# A lower bound that keeps the on-site repulsion, by freezing one spin at a time: two Ge–H σ bonds of methylgermane

Methylgermane (CH₆Ge, SMILES C[GeH3]). Bond lengths in Å: Ge–H7, Ge–H8 1.49. We keep 4 electrons in 4 atom-centred combinations of RHF/def2-SVP orbitals, and freeze the other 40. They are 1 = sp(Ge→H7), 2 = s(H7), 3 = sp(Ge→H8), 4 = s(H8). Only the Coulomb integrals (pp|qq) and the larger exchange integrals (pq|pq) are kept, and the mean field of the others is included in h.

H = Σ h_pq E_pq + ½ Σ (pq|rs) (E_pq E_rs − δ_qr E_ps), where E_pq = a†_p↑ a_q↑ + a†_p↓ a_q↓. It is defined by these rounded integrals, in units of 10 millihartree, with h_pq = h_qp and (pq|rs) = (qp|rs) = (rs|pq). Any others are zero.
h11 = −125, h22 = −138, h33 = −125, h44 = −138, h12 = −29, h13 = −5, h14 = −4, h23 = −4, h24 = −2, h34 = −29
(11|11) = 45, (11|22) = 39, (11|33) = 37, (11|44) = 28, (22|22) = 78, (22|33) = 28, (22|44) = 21, (33|33) = 45, (33|44) = 39, (44|44) = 78
(13|13) = 4

Proved bounds are rounded outwards, gaps and percentages come from the printed bounds, and a number after “at most” is rounded up. Means, estimates and other approximate numbers below are rounded one at a time, so a list of them can miss its exact total in the last digit, and one that shows as zero may just be small.

The aim is to bound the lowest energy E of 4 electrons from below, by an argument whose matrices have only one row for each orbital. Write n1 = E_11, T12 = E_12 + E_21 and so on, and |A|² = A†A.

## A trial state

For an upper bound use a Gutzwiller state ψ. Start from the determinant with these molecular orbitals, given as unnormalized combinations of orbitals 1 to 4:
two electrons in each of (14, 20, 1, 0) and (1, 0, 14, 20)
Expand it in occupations of the original orbitals, and multiply each term by g_p for every doubly occupied p, with g = (1, 0.7, 1, 0.7).
Summing exactly over its 36 determinants gives, for the occupations and the main hops,
⟨n1⟩ ≈ 0.85, ⟨n2⟩ ≈ 1.15, ⟨n3⟩ ≈ 0.85, ⟨n4⟩ ≈ 1.15, ⟨T12⟩ ≈ 1.94, ⟨T13⟩ ≈ 0.14, ⟨T34⟩ ≈ 1.94
The one-electron part of H has the mean −643.126 and the repulsion 210.043, both rounded up, so E ≤ −433.08.

## Dropping the fluctuations

Measure the charges from round values near their means, δn = n − (0.9, 1.1, 0.9, 1.1), and let W = ½ Σ (pp|qq) δn_p δn_q, summed over all p and q. Each exchange integral contributes ½ (pq|pq)(T_pq² − n_p − n_q) to H. Centre its square in the same way, and let
X = 2(T13 − 0.1)²
Then
H − W − X = −318.89 − 2 n1 − 7.8 n2 − 2 n3 − 7.8 n4 − 29 T12 − 4.6 T13 − 4 T14 − 4 T23 − 2 T24 − 29 T34
Call the matrix of this one-electron operator F. Its eigenvalues, rounded down and checked exactly, are −41.24, −26.96, 23.75 and 24.83. The Coulomb matrix (pp|qq) is positive definite, so dropping W and X and filling the lowest levels gives Onsager's bound, E ≥ −318.89 − 2·41.24 − 2·26.96 = −455.29.

That is about 22.21 below the upper bound, and ⟨W⟩ in ψ accounts for 18.40 of it, because hopping keeps the charges fluctuating:
⟨δn1²⟩ ≈ 0.41, ⟨δn2²⟩ ≈ 0.41, ⟨δn3²⟩ ≈ 0.41, ⟨δn4²⟩ ≈ 0.41

## How much on-site repulsion can be kept

The next argument can handle on-site terms ½ u_p δn_p², so take as much of them out of W as leaves the rest a sum of squares. Then Σ u_p c_p² can't exceed Σ (pp|qq) c_p c_q for any charges c that add up to zero. The tightest limits from moving one charge between two orbitals, along with the tightest for each orbital, are
u1 + u2 ≤ 45, u1 + u3 ≤ 16, u3 + u4 ≤ 45
W is smallest on a pattern of charges near c = (4, −1, −4, 1), which gives the limit 16 u1 + u2 + 16 u3 + u4 ≤ 194.
Each unit of u_p gains about ½ ⟨δn_p²⟩, and the estimates here use unrounded values. Equal values can go up to about 5.6, for an estimated gain of 4.6. By this estimate, it is better to spend where the fluctuation is largest for its coefficient in these limits. Within the limits from every possible c, we maximize a weighted sum of the √(u_p + ū), where ū is the limit for equal values. We try weighting by the fluctuations, and then by how fast each u_p raises the next argument's bound, and keep the u with the higher bound. Tuning numerically gives
u = (1, 39, 1, 39), with an estimated gain of 16.3.
With these values, the rest of W is smallest on a pattern of charges near c = (2, −1, −2, 1), which gives the limit 4 u1 + u2 + 4 u3 + u4 ≤ 90.
The δn add up to zero, so eliminate δn4 from W′ = W − ½ Σ u_p δn_p² and complete the square in each of the others in turn. The weights are about 14, 2.4 and 0.27, all positive, so W′ ≥ 0, and dropping it leaves a Hubbard model.

## Freezing one spin at a time

Let z_p = n_p − 1 and s_pσ = 2 a†_pσ a_pσ − 1, which is ±1. Then ½ u_p z_p² = Δ_p (1 + s_p↑ s_p↓), with Δ = u/4. Following Langer and Mattis, give half of this interaction to each spin. The up electrons then move in a potential ±Δ_p that the down electrons set:
K↑ = Σ M_pq (a†_p↑ a_q↑ − ½ δ_pq), with M_pq = f_pq + δ_pq Δ_p s_p↓,
and likewise for K↓. Off the diagonal, f = F. On it, f_pp = F_pp − u_p z̄_p − μ − v_p, where z̄ = z − δn is roughly the mean of z, and μ is a chemical potential, which is tuned, and usually puts zero between the filled and empty eigenvalues of f, or near a half-filled one. The terms v_p z_p are held back to cancel ones that the squares will produce, so v is adjusted to match those, both before and after the squares are rounded. Take
Δ = (0.25, 9.75, 0.25, 9.75)
z̄ = (−0.1, 0.1, −0.1, 0.1)
μ = −2
v = (0, −1.7, 0, −1.5)
Then f has the diagonal (0.1, −8, 0.1, −8.2). The constant gains tr F + Σ Δ + ½ Σ u z̄² + μ Σ z, and becomes −318.89 − 19.6 + 20 + 0.4 = −318.09. So
H ≥ K↑ + K↓ − 318.09 − 1.7 z2 − 1.5 z4

For two vectors χ and φ, let C = Σ χ_p a_p↑ and B = Σ (Mφ)_p a_p↑. The s_p↓ commute with every a_q↑, so B†B + BB† is just |Mφ|², and the terms with six fermion operators cancel between these two squares:
|wC + B|² + |wC† − B†|² = w² |χ|² + |Mφ|² + w ([C†, B] + [B†, C])
If the χ and φ run over dual bases, the commutators add up to 4K↑. Since s² = 1, |Mφ|² = φ·Qφ + 2 Σ Δ_p φ_p (fφ)_p s_p↓, where Q = f² + Δ². So, dividing by 4w and adding the two spins,
K↑ + K↓ ≥ −Σ (w |χ|² + φ·Qφ/w)/2 − Σ r_p z_p, with r_p = Δ_p Σ φ_p (fφ)_p/w,
where the unlabelled sums run over the basis, and each member has its own w > 0. Call the first sum the cost. The lower triangle of Q, rounded, is
1: 878
2: 256, 1020
3: 231, 223, 878
4: 224, 264, 261, 1023

## Choosing the basis

The simplest choice makes χ = φ each orbital in turn, with w = √Q_pp. The cost is then about 29.6 + 31.9 + 29.6 + 32.0 = 123.1, which would give about −441.2 if the terms in z still cancelled. That wastes the off-diagonal part of Q. Replacing the basis vector φ⁽ᵏ⁾ by φ⁽ᵏ⁾ − x φ⁽ʲ⁾, and χ⁽ʲ⁾ by χ⁽ʲ⁾ + x χ⁽ᵏ⁾, keeps the bases dual. To second order it is best at x = Q_jk/(w_j (w_j + w_k)), where it gains Q_jk²/(2 w_j w_k (w_j + w_k)). These are the pairs with a Q_jk that is not rounded to zero, or the twelve largest if there are more, worked out from the unrounded Q.

| j, k | x | estimated gain |
| --- | --- | --- |
| 1, 2 | 0.14 | 0.56 |
| 1, 3 | 0.13 | 0.51 |
| 1, 4 | 0.12 | 0.43 |
| 2, 3 | 0.11 | 0.43 |
| 2, 4 | 0.13 | 0.54 |
| 3, 4 | 0.14 | 0.58 |

No basis can bring the cost below the trace of √Q, which is about 120.6. That is reached when Σ w χχᵀ = √Q, so take the χ from completing squares in √Q, which to first order gives the x above. We choose the basis before the last adjustment of v, and so with a Q slightly different from the one shown. The dual vectors φ form a triangular matrix. Round it to one decimal, move entries below its diagonal by 0.1 where that lowers the cost, and drop those that gain almost nothing. The χ are then the exact duals of the φ, and are shown rounded. Each w is near √(φ·Qφ/|χ|²), and each cost (w |χ|² + φ·Qφ/w)/2 is rounded up.

| φ | χ | φ·Qφ | w | cost |
| --- | --- | --- | --- | --- |
| (1, 0, 0, 0) | (1, 0.1, 0.11, 0.12) | 878.2 | 29 | 30.18 |
| (−0.1, 1, 0, 0) | (0, 1, 0.1, 0.11) | 978 | 31 | 31.62 |
| (−0.1, −0.1, 1, 0) | (0, 0, 1, 0.1) | 812 | 28 | 28.64 |
| (−0.1, −0.1, −0.1, 1) | (0, 0, 0, 1) | 915.4 | 30 | 30.26 |

They give r ≈ (0.03, −1.66, 0.03, −1.53). Since |z_p| ≤ 1, what is left of Σ (v_p − r_p) z_p is at least −0.13. Hence
E ≥ −318.09 − 30.18 − 31.62 − 28.64 − 30.26 − 0.13 = −438.92
which closes 74% of the gap between Onsager's bound and the upper bound.

## Where the slack is

The lower bound is at most 5.84 below the upper bound. Evaluating each nonnegative part in ψ shows where that slack lies.

| part | slack |
| --- | --- |
| W′, the repulsion that was dropped | 2.09 |
| X, the exchange squares | 1.95 |
| the squares of the first row | 0.43 |
| the squares of the second row | 0.37 |
| the squares of the third row | 0.41 |
| the squares of the fourth row | 0.42 |
| rounding, and the leftover terms in z | 0.16 |
| rounding of the total and of the rows above | 0.01 |

## Result

So −438.92 ≤ E ≤ −433.08 is proved for this Hamiltonian. The window is 5.84 wide (about 58 millihartree). Diagonalizing in floating point gives E ≈ −433.21, which isn't part of the proof.

# The same method for two Ge–H σ bonds of methylgermane with its Ge–H6, Ge–H7 and Ge–H8 bonds stretched to 1.70 Å

Methylgermane (CH₆Ge, SMILES C[GeH3]), with its Ge–H6, Ge–H7 and Ge–H8 bonds stretched from 1.49 to 1.70 Å. We keep 4 electrons in 4 atom-centred combinations of RHF/def2-SVP orbitals, and freeze the other 40. They are 1 = sp(Ge→H7), 2 = s(H7), 3 = sp(Ge→H8), 4 = s(H8). Only the Coulomb integrals (pp|qq) and the larger exchange integrals (pq|pq) are kept, and the mean field of the others is included in h.

H = Σ h_pq E_pq + ½ Σ (pq|rs) (E_pq E_rs − δ_qr E_ps), where E_pq = a†_p↑ a_q↑ + a†_p↓ a_q↓. It is defined by these rounded integrals, in units of 10 millihartree, with h_pq = h_qp and (pq|rs) = (qp|rs) = (rs|pq). Any others are zero.
h11 = −124, h22 = −130, h33 = −124, h44 = −130, h12 = −23, h13 = −6, h14 = −2, h23 = −2, h24 = −1, h34 = −23
(11|11) = 45, (11|22) = 36, (11|33) = 36, (11|44) = 25, (22|22) = 73, (22|33) = 25, (22|44) = 19, (33|33) = 45, (33|44) = 36, (44|44) = 73
(13|13) = 4

The aim is to bound the lowest energy E of 4 electrons from below, by an argument whose matrices have only one row for each orbital.

## A trial state

For an upper bound use a Gutzwiller state ψ. Start from the determinant with these molecular orbitals, given as unnormalized combinations of orbitals 1 to 4:
two electrons in each of (14, 20, 1, −1) and (1, −1, 14, 20)
Expand it in occupations of the original orbitals, and multiply each term by g_p for every doubly occupied p, with g = (1, 0.6, 1, 0.6).
Summing exactly over its 36 determinants gives, for the occupations and the main hops,
⟨n1⟩ ≈ 0.92, ⟨n2⟩ ≈ 1.08, ⟨n3⟩ ≈ 0.92, ⟨n4⟩ ≈ 1.08, ⟨T12⟩ ≈ 1.92, ⟨T13⟩ ≈ 0.24, ⟨T34⟩ ≈ 1.92
The one-electron part of H has the mean −598.39 and the repulsion 192.56, both rounded up, so E ≤ −405.83.

## Dropping the fluctuations

Measure the charges from round values near their means, δn = n − (0.9, 1.1, 0.9, 1.1), and let W = ½ Σ (pp|qq) δn_p δn_q, summed over all p and q. Each exchange integral contributes ½ (pq|pq)(T_pq² − n_p − n_q) to H. Centre its square in the same way, and let
X = 2(T13 − 0.2)²
Then
H − W − X = −297.79 − 8.5 n1 − 10.4 n2 − 8.5 n3 − 10.4 n4 − 23 T12 − 5.2 T13 − 2 T14 − 2 T23 − T24 − 23 T34
Its eigenvalues, rounded down and checked exactly, are −37.58, −27.58, 12.47 and 14.87. The Coulomb matrix (pp|qq) is positive definite, so dropping W and X and filling the lowest levels gives Onsager's bound, E ≥ −297.79 − 2·37.58 − 2·27.58 = −428.11.

That is about 22.28 below the upper bound, and ⟨W⟩ in ψ accounts for 17.37 of it, because hopping keeps the charges fluctuating:
⟨δn1²⟩ ≈ 0.38, ⟨δn2²⟩ ≈ 0.37, ⟨δn3²⟩ ≈ 0.38, ⟨δn4²⟩ ≈ 0.37

## How much on-site repulsion can be kept

The next argument can handle on-site terms ½ u_p δn_p², so take as much of them out of W as leaves the rest a sum of squares. Then Σ u_p c_p² can't exceed Σ (pp|qq) c_p c_q for any charges c that add up to zero. The tightest limits from moving one charge between two orbitals, along with the tightest for each orbital, are
u1 + u2 ≤ 46, u1 + u3 ≤ 18, u3 + u4 ≤ 46
W is smallest on a pattern of charges near c = (4, −1, −4, 1), which gives the limit 16 u1 + u2 + 16 u3 + u4 ≤ 220.
Equal values can go up to about 6.5, for an estimated gain of 4.9. Tuning numerically gives
u = (1, 37, 1, 37), with an estimated gain of 14.2.
With these values, the rest of W is smallest on a pattern of charges near c = (3, −2, −3, 2), which gives the limit 9 u1 + 4 u2 + 9 u3 + 4 u4 ≤ 330.
The δn add up to zero, so eliminate δn4 from W′ = W − ½ Σ u_p δn_p² and complete the square in each of the others in turn. The weights are about 15, 3.9 and 0.83, all positive, so W′ ≥ 0, and dropping it leaves a Hubbard model.

## Freezing one spin at a time

Take
Δ = (0.25, 9.25, 0.25, 9.25)
z̄ = (−0.1, 0.1, −0.1, 0.1)
μ = −9
v = (0, −0.8, 0, −0.7)
Then f has the diagonal (0.6, −4.3, 0.6, −4.4). The constant gains tr F + Σ Δ + ½ Σ u z̄² + μ Σ z, and becomes −297.79 − 37.8 + 19 + 0.38 = −316.21. So
H ≥ K↑ + K↓ − 316.21 − 0.8 z2 − 0.7 z4

The lower triangle of Q, rounded, is
1: 560
2: 98, 638
3: 86, 150, 560
4: 150, 101, 100, 639

## Choosing the basis

The simplest choice makes χ = φ each orbital in turn, with w = √Q_pp. The cost is then about 23.7 + 25.3 + 23.7 + 25.3 = 98.0, which would give about −414.2 if the terms in z still cancelled. That wastes the off-diagonal part of Q. These are the pairs with a Q_jk that is not rounded to zero, or the twelve largest if there are more, worked out from the unrounded Q.

| j, k | x | estimated gain |
| --- | --- | --- |
| 1, 2 | 0.08 | 0.16 |
| 1, 3 | 0.08 | 0.14 |
| 1, 4 | 0.13 | 0.39 |
| 2, 3 | 0.12 | 0.38 |
| 2, 4 | 0.08 | 0.16 |
| 3, 4 | 0.09 | 0.17 |

No basis can bring the cost below the trace of √Q, which is about 96.6. That is reached when Σ w χχᵀ = √Q, so take the χ from completing squares in √Q, which to first order gives the x above.

| φ | χ | φ·Qφ | w | cost |
| --- | --- | --- | --- | --- |
| (1, 0, 0, 0) | (1, 0.1, 0.11, 0.11) | 560.5 | 23 | 24.08 |
| (−0.1, 1, 0, 0) | (0, 1, 0.1, 0.01) | 624 | 25 | 25.11 |
| (−0.1, −0.1, 1, 0) | (0, 0, 1, 0.1) | 527 | 23 | 23.08 |
| (−0.1, 0, −0.1, 1) | (0, 0, 0, 1) | 602 | 25 | 24.54 |

They give r ≈ (0.034, −0.769, 0.037, −0.703). Since |z_p| ≤ 1, what is left of Σ (v_p − r_p) z_p is at least −0.11. Hence
E ≥ −316.21 − 24.08 − 25.11 − 23.08 − 24.54 − 0.11 = −413.13
which closes 67% of the gap between Onsager's bound and the upper bound.

## Where the slack is

The lower bound is at most 7.30 below the upper bound.

| part | slack |
| --- | --- |
| W′, the repulsion that was dropped | 3.13 |
| X, the exchange squares | 1.97 |
| the squares of the first row | 0.72 |
| the squares of the second row | 0.29 |
| the squares of the third row | 0.74 |
| the squares of the fourth row | 0.32 |
| rounding, and the leftover terms in z | 0.12 |
| rounding of the total and of the rows above | 0.01 |

## Result

So −413.13 ≤ E ≤ −405.83 is proved for this Hamiltonian. The window is 7.30 wide (about 73 millihartree). Diagonalizing in floating point gives E ≈ −406.00, which isn't part of the proof.

# The same method for two Ge–H σ bonds of methylgermane with its Ge–H6, Ge–H7 and Ge–H8 bonds stretched to 2.30 Å

Methylgermane (CH₆Ge, SMILES C[GeH3]), with its Ge–H6, Ge–H7 and Ge–H8 bonds stretched from 1.49 to 2.30 Å. We keep 4 electrons in 4 atom-centred combinations of RHF/def2-SVP orbitals, and freeze the other 40. They are 1 = sp(Ge→H7), 2 = s(H7), 3 = sp(Ge→H8), 4 = s(H8). Only the Coulomb integrals (pp|qq) and the larger exchange integrals (pq|pq) are kept, and the mean field of the others is included in h.

H = Σ h_pq E_pq + ½ Σ (pq|rs) (E_pq E_rs − δ_qr E_ps), where E_pq = a†_p↑ a_q↑ + a†_p↓ a_q↓. It is defined by these rounded integrals, in units of 10 millihartree, with h_pq = h_qp and (pq|rs) = (qp|rs) = (rs|pq). Any others are zero.
h11 = −115, h22 = −113, h33 = −115, h44 = −113, h12 = −12, h13 = −8, h14 = −1, h23 = −1, h24 = −1, h34 = −12
(11|11) = 43, (11|22) = 29, (11|33) = 33, (11|44) = 20, (22|22) = 64, (22|33) = 20, (22|44) = 15, (33|33) = 43, (33|44) = 29, (44|44) = 64
(13|13) = 3

The aim is to bound the lowest energy E of 4 electrons from below, by an argument whose matrices have only one row for each orbital.

## A trial state

For an upper bound use a Gutzwiller state ψ. Start from the determinant with these molecular orbitals, given as unnormalized combinations of orbitals 1 to 4:
two electrons in each of (11, 20, 2, −1) and (2, −1, 11, 20)
Expand it in occupations of the original orbitals, and multiply each term by g_p for every doubly occupied p, with g = (1, 0.35, 1, 0.35).
Summing exactly over its 36 determinants gives, for the occupations and the main hops,
⟨n1⟩ ≈ 0.96, ⟨n2⟩ ≈ 1.04, ⟨n3⟩ ≈ 0.96, ⟨n4⟩ ≈ 1.04, ⟨T12⟩ ≈ 1.70, ⟨T13⟩ ≈ 0.46, ⟨T34⟩ ≈ 1.70
The one-electron part of H has the mean −500.129 and the repulsion 157.522, both rounded up, so E ≤ −342.60.

## Dropping the fluctuations

Measure the charges from round values near their means, δn = n − (1, 1, 1, 1), and let W = ½ Σ (pp|qq) δn_p δn_q, summed over all p and q. Each exchange integral contributes ½ (pq|pq)(T_pq² − n_p − n_q) to H. Centre its square in the same way, and let
X = 1.5(T13 − 0.5)²
Then
H − W − X = −253.375 − 13 n1 − 17 n2 − 13 n3 − 17 n4 − 12 T12 − 6.5 T13 − T14 − T23 − T24 − 12 T34
Its eigenvalues, rounded down and checked exactly, are −31.78, −23.24, −5.73 and 0.73. The Coulomb matrix (pp|qq) is positive definite, so dropping W and X and filling the lowest levels gives Onsager's bound, E ≥ −253.375 − 2·31.78 − 2·23.24 = −363.415.

That is about 20.82 below the upper bound, and ⟨W⟩ in ψ accounts for 13.27 of it, because hopping keeps the charges fluctuating:
⟨δn1²⟩ ≈ 0.29, ⟨δn2²⟩ ≈ 0.26, ⟨δn3²⟩ ≈ 0.29, ⟨δn4²⟩ ≈ 0.26

## How much on-site repulsion can be kept

The next argument can handle on-site terms ½ u_p δn_p², so take as much of them out of W as leaves the rest a sum of squares. Then Σ u_p c_p² can't exceed Σ (pp|qq) c_p c_q for any charges c that add up to zero. The tightest limits from moving one charge between two orbitals, along with the tightest for each orbital, are
u1 + u2 ≤ 49, u1 + u3 ≤ 20, u3 + u4 ≤ 49
W is smallest on a pattern of charges near c = (4, −1, −4, 1), which gives the limit 16 u1 + u2 + 16 u3 + u4 ≤ 274.
Equal values can go up to about 8.0, for an estimated gain of 4.4. Tuning numerically gives
u = (3, 35, 3, 35), with an estimated gain of 10.0.
With these values, the rest of W is smallest on a pattern of charges near c = (3, −2, −3, 2), which gives the limit 9 u1 + 4 u2 + 9 u3 + 4 u4 ≤ 356.
The δn add up to zero, so eliminate δn4 from W′ = W − ½ Σ u_p δn_p² and complete the square in each of the others in turn. The weights are about 15, 4.9 and 1.1, all positive, so W′ ≥ 0, and dropping it leaves a Hubbard model.

## Freezing one spin at a time

Take
Δ = (0.75, 8.75, 0.75, 8.75)
z̄ = (0, 0, 0, 0)
μ = −13
v = (0.1, −1, 0.1, −1)
Then f has the diagonal (−0.1, −3, −0.1, −3). The constant gains tr F + Σ Δ + ½ Σ u z̄² + μ Σ z, and becomes −253.375 − 60 + 19 = −294.375. So
H ≥ K↑ + K↓ − 294.375 + 0.1 z1 − z2 + 0.1 z3 − z4

The lower triangle of Q, rounded, is
1: 188
2: 45, 232
3: 25, 93, 188
4: 93, 30, 45, 232

## Choosing the basis

The simplest choice makes χ = φ each orbital in turn, with w = √Q_pp. The cost is then about 13.7 + 15.2 + 13.7 + 15.2 = 57.8, which would give about −352.2 if the terms in z still cancelled. That wastes the off-diagonal part of Q. These are the pairs with a Q_jk that is not rounded to zero, or the twelve largest if there are more, worked out from the unrounded Q.

| j, k | x | estimated gain |
| --- | --- | --- |
| 1, 2 | 0.11 | 0.17 |
| 1, 3 | 0.07 | 0.06 |
| 1, 4 | 0.23 | 0.72 |
| 2, 3 | 0.21 | 0.72 |
| 2, 4 | 0.06 | 0.06 |
| 3, 4 | 0.11 | 0.17 |

No basis can bring the cost below the trace of √Q, which is about 56.0. That is reached when Σ w χχᵀ = √Q, so take the χ from completing squares in √Q, which to first order gives the x above.

| φ | χ | φ·Qφ | w | cost |
| --- | --- | --- | --- | --- |
| (1, 0, 0, 0) | (1, 0.1, 0.02, 0.2) | 188 | 13 | 14.06 |
| (−0.1, 1, 0, 0) | (0, 1, 0.2, 0.02) | 224.5 | 15 | 15.29 |
| (0, −0.2, 1, 0) | (0, 0, 1, 0.1) | 160 | 13 | 12.72 |
| (−0.2, 0, −0.1, 1) | (0, 0, 0, 1) | 196 | 14 | 14 |

They give r ≈ (0.058, −0.996, 0.063, −1.000). Since |z_p| ≤ 1, what is left of Σ (v_p − r_p) z_p is at least −0.09. Hence
E ≥ −294.375 − 14.06 − 15.29 − 12.72 − 14 − 0.09 = −350.535
which closes 62% of the gap between Onsager's bound and the upper bound.

## Where the slack is

The lower bound is at most 7.94 below the upper bound.

| part | slack |
| --- | --- |
| W′, the repulsion that was dropped | 3.25 |
| X, the exchange squares | 1.47 |
| the squares of the first row | 1.24 |
| the squares of the second row | 0.22 |
| the squares of the third row | 1.32 |
| the squares of the fourth row | 0.31 |
| rounding, and the leftover terms in z | 0.11 |
| rounding of the total and of the rows above | 0.02 |

## Result

So, rounding outwards, −350.54 ≤ E ≤ −342.60 is proved for this Hamiltonian. The window is 7.94 wide (about 79 millihartree). Diagonalizing in floating point gives E ≈ −342.72, which isn't part of the proof.